Spectral gap of a quantum graph with nine vertices and 16 wires

The wires are AB, AC, CE, DG, FG, FI, HI of length 1; BD, BE, CF, EG, GH, GI of length 2; AD, BF, EH of length 4. The Hamiltonian is −d²/dx², with ψ continuous and outgoing slopes that add up to zero at each vertex, so λ₁ = 0. Bound the gap λ₂. How far does it fall when a wire is cut at its midpoint?

Bounds are rounded outwards (lower ones down, upper ones up). Percentages and ratios come from the printed bounds.

No single cut disconnects the graph, so rearrangement compares it with a ring of the same length 31: λ₂ ≥ 4π²/961 ≥ 0.0410.

From above, take ψ linear on each wire, with A = −9, B = −8, C = −4, D = −4, E = −1, F = 4, G = 4, H = 11, I = 9.

wire | ℓ | ∫ψ′² | ∫ψ | ∫ψ²
AB | 1 | 1 | −17/2 | 217/3
AC | 1 | 25 | −13/2 | 133/3
AD | 4 | 25/4 | −26 | 532/3
BD | 2 | 8 | −12 | 224/3
BE | 2 | 49/2 | −9 | 146/3
BF | 4 | 36 | −8 | 64
CE | 1 | 9 | −5/2 | 7
CF | 2 | 32 | 0 | 32/3
DG | 1 | 64 | 0 | 16/3
EG | 2 | 25/2 | 3 | 26/3
EH | 4 | 36 | 20 | 148
FG | 1 | 0 | 4 | 16
FI | 1 | 25 | 13/2 | 133/3
GH | 2 | 49/2 | 15 | 362/3
GI | 2 | 25/2 | 13 | 266/3
HI | 1 | 4 | 10 | 301/3
all | 31 | 1281/4 | −1 | 1031

With its mean removed, λ₂ ≤ (1281/4)/(1031 − (−1)²/31) = 39711/127840 ≤ 0.3107.

On all such functions, ∫ψ′² − 0.3∫ψ² has the diagonal (1.65, 1.35, 2.1, 1.05, 1.35, 1.95, 2.7, 1.05, 2.1) and the off-diagonals −1.05 for ℓ = 1, −0.6 for ℓ = 2 and −0.45 for ℓ = 4. Of its pivots 1.65, 0.682, 0.777, −1.94, 2.69, 2.27, 2.75, 0.909, 0.130, one is negative, so these functions' gap exceeds 0.3. The rest of a general ψ vanishes at the vertices, adds its energy without a cross term, and costs at least π²/16. By Cauchy–Schwarz, 1/λ₂ ≤ 1/0.3 + 16/π², so λ₂ ≥ 0.2018. Dividing the wires into equal elements, the same two arguments give:

length | nodes | lower | upper | width/upper | time
1 | 24 | 0.2524 | 0.2591 | 2.6% | 3 ms
1/2 | 55 | 0.2533 | 0.2551 | 0.71% | 5 ms
1/4 | 117 | 0.25358 | 0.25400 | 0.17% | 10 ms
1/8 | 241 | 0.25363 | 0.25375 | 0.047% | 40 ms

On a wire of length ℓ, a solution of energy k² is fixed by its end values, which allows an exact count. The number of levels below k² is Σ⌊kℓ/π⌋ plus the number of negative Gaussian pivots of the vertex matrix with diagonal Σ cot kℓ and off-diagonals −1/sin kℓ.

Here every kℓ is below π, so only the pivots count.

k | pivots, A to I | count
0.50364 | 3.15, 1.24, 1.41, −7.01, 3.89, 4.41, 5.60, 1.53, 0.00022 | 1
0.50365 | 3.15, 1.24, 1.41, −7.01, 3.89, 4.41, 5.60, 1.53, −0.00027 | 2

The count alone gives 0.253653 ≤ λ₂ ≤ 0.253664, and its lower bound is 6.2 times the first one.

A cut only removes a constraint, so it cannot raise λ₂. The same count is repeated for each wire.

cut | trial ψ at its vertices | new λ₂ ≥ | new λ₂ ≤ | change of midpoint
BF | −8, 4 | 0.19460 | 0.19461 | −23%
EH | −1, 11 | 0.18531 | 0.18532 | −27%
CF | −4, 4 | 0.21167 | 0.21168 | −17%
DG | −4, 4 | 0.12698 | 0.12699 | −50%
BE | −8, −1 | 0.20332 | 0.20333 | −20%
GH | 4, 11 | 0.21280 | 0.21281 | −16%
AC | −9, −4 | 0.18219 | 0.18220 | −28%
AD | −9, −4 | 0.23654 | 0.23655 | −6.7%
EG | −1, 4 | 0.23904 | 0.23905 | −5.8%
FI | 4, 9 | 0.20557 | 0.20558 | −19%
GI | 4, 9 | 0.24036 | 0.24037 | −5.2%
BD | −8, −4 | 0.24233 | 0.24234 | −4.5%
CE | −4, −1 | 0.21614 | 0.21615 | −15%
HI | 11, 9 | 0.21457 | 0.21458 | −15%
AB | −9, −8 | 0.24350 | 0.24351 | −4.0%
FG | 4, 4 | 0.25355 | 0.25356 | −0.04%

Among these, the largest fall is 50%, for DG.